The monomer–dimer gas on a three-dimensional net with coordination 3, 4 and 5

The infinite net has sites A, B, C and D in each cell (r₁,r₂,r₃). The bonds are A–B, A–C(0,1,0), A–D, A–D(0,0,−1), B–B(1,0,0), B–C, C–D, D–D(1,0,0) and their translates, where a bare letter means cell 0. Dimers cover bonds, no two sharing a site, with activity z = 1/4. Bound the pressure p = lim (ln Z)/N per site.

Bounds are rounded outwards (lower ones down, upper ones up). Gaps and percentages come from the printed numbers.

By Heilmann–Lieb the matching polynomial's roots are real, with squares x ≤ 4(5 − 1) = 16. So p is the mean of g(x) = ½ ln(1 + (1/4)x), whose derivatives alternate in sign. By Godsil, ⟨xᵏ⟩ counts closed walks of length 2k on the tree of self-avoiding paths.

From A, the paths of 1, 2, … steps number 4, 13, 41, 122, 373, and the closed walks of 2, 4, … steps 4, 4² + 3 + 2 + 2×4 = 29, 4³ + 2×4×13 + 3² + 2² + 2×4² + 41 = 254, then 2443 and 24846.
From B, the paths of 1, 2, … steps number 4, 11, 33, 106, 333, and the closed walks of 2, 4, … steps 4, 4² + 3×3 + 2 = 27, 4³ + 2×4×11 + 3×3² + 2² + 33 = 216, then 1901 and 17852.
From C, the paths of 1, 2, … steps number 3, 10, 34, 100, 306, and the closed walks of 2, 4, … steps 3, 3² + 2×3 + 4 = 19, 3³ + 2×3×10 + 2×3² + 4² + 34 = 155, then 1427 and 14083.
From D, the paths of 1, 2, … steps number 5, 16, 48, 146, 440, and the closed walks of 2, 4, … steps 5, 5² + 2×3 + 2 + 2×4 = 41, 5³ + 2×5×16 + 2×3² + 2² + 2×4² + 48 = 387, then 3913 and 41235.
With one ring of 4 bonds per cell, the mean first departs from that on the tree of all non-reversing paths at k = 4: 2423 − 8×1/4 = 2421.

For k = 0, 1, …, the moments mₖ = ⟨xᵏ⟩ begin 1, 4, 29, 253, 2421, 24504, 257582, 2782392. The means of (16 − x)xᵏ begin 12, 35, 211, 1627, 14232, 134482.

A Gauss, Radau or Lobatto rule replaces the spectrum by a few weighted nodes with the same moments up to order K, fixing none, one or both ends of x's range as nodes. The others are the roots of a polynomial that is orthogonal under the weight which vanishes at those ends. The rule integrates a Hermite interpolant of g, whose remainder has one sign, so rules with a node at 0 give lower bounds and the others upper bounds.
K = 1: Lobatto gives (3/4) g(0) + (1/4) g(16), so p ≥ 0.201.
   Gauss gives g(4), so p ≤ 0.347.
K = 2: Radau gives (13/29) g(0) + (16/29) g(29/4), so p ≥ 0.285.
   Radau gives (144/157) g(35/12) + (13/157) g(16) ≈ 0.251 + 0.067, so p ≤ 0.318.
K = 3: Lobatto gives 0.3871 g(0) + 0.58223 g(211/35) + (171/5584) g(16) ≈ 0 + 0.2676 + 0.0246, so p ≥ 0.2922.
   Gauss, from the roots of 13x² − 137x + 171, gives 0.666024 g(1.44680) + 0.3339758 g(9.091658) ≈ 0.102812 + 0.197994, so p ≤ 0.3009.
K = 4: Radau, from the roots of 171x² − 2347x + 6200, gives 0.2856 g(0) + 0.49422 g(3.5705) + 0.22013 g(10.155) ≈ 0 + 0.1576 + 0.1391, so p ≥ 0.2967.
   Radau, from the roots of 1307x² − 12139x + 12424, gives 0.6059 g(1.171) + 0.38255 g(8.1165) + 0.01159 g(16) ≈ 0.07779 + 0.21199 + 0.00933, so p ≤ 0.2992.
K = 5: Lobatto, from the roots of 12424x² − 154823x + 355823, gives 0.2586 g(0) + 0.472362 g(3.03973) + 0.264463 g(9.42187) + 0.004526 g(16) ≈ 0 + 0.133507 + 0.160078 + 0.003642, so p ≥ 0.29722.
   Gauss, from the roots of 1771x³ − 30138x² + 125659x − 76697, gives 0.4805 g(0.7340) + 0.36756 g(5.4424) + 0.151912 g(10.8411) ≈ 0.04048 + 0.15785 + 0.09959, so p ≤ 0.29792.
K = 6: Radau, from the roots of 76697x³ − 1545834x² + 8744789x − 12046579, gives 0.2069 g(0) + 0.3987 g(2.037) + 0.283669 g(6.83333) + 0.11072 g(11.285) ≈ 0 + 0.082055 + 0.141314 + 0.074214, so p ≥ 0.29758.
   Radau, from the roots of 490845x³ − 7739858x² + 29133001x − 15429151, gives 0.44632 g(0.63123) + 0.364963 g(4.83253) + 0.186990 g(10.3047) + 0.001731 g(16) ≈ 0.032699 + 0.144552 + 0.119140 + 0.001393, so p ≤ 0.29779.

Gaps are relative to the last row's midpoint, p ≈ 0.298, and some odd K are skipped.
K | p ≥ | p ≤ | gap/p
6 | 0.29758 | 0.29779 | 0.070%
7 | 0.297621 | 0.297682 | 0.020%
8 | 0.297651 | 0.297671 | 0.0067%
10 | 0.2976579 | 0.2976598 | 0.00064%
12 | 0.29765854 | 0.29765873 | 6.4×10⁻⁵%
These rules and 15 exact moments took 5 s. The Mayer series begins 1/2 − 29/64 + 253/384 − 2421/2048 ≈ −0.4764, with growing terms from the second on. Over a range of z, K = 8 gives:
z | p ≥ | p ≤
1/16 | 0.103878 | 0.103879
1/8 | 0.181507 | 0.181509
1/4 | 0.297651 | 0.297671
1/2 | 0.45607 | 0.45635
1 | 0.6547 | 0.6569
5/2 | 0.967 | 0.981

The covered share of the sites is ρ = ⟨zx/(1 + zx)⟩. Its derivatives in x alternate too, and the rules without the top node are Padé approximants. These are the first few.
ρ ≤ 4z/(1 + 4z) = 0.5000
ρ ≥ 16z/(4 + 29z) ≥ 0.3555
ρ ≤ (52z + 171z²)/(13 + 137z + 171z²) ≤ 0.4089
ρ ≥ (684z + 4429z²)/(171 + 2347z + 6200z²) ≥ 0.3910
ρ ≤ (7084z + 69193z² + 76697z³)/(1771 + 30138z + 125659z² + 76697z³) ≤ 0.3974
K = 12 gives 0.3957450 ≤ ρ ≤ 0.3957474. The Bethe approximation, which ignores rings, gives p ≈ 0.297616, and that lies 0.014% of p below the lower bound.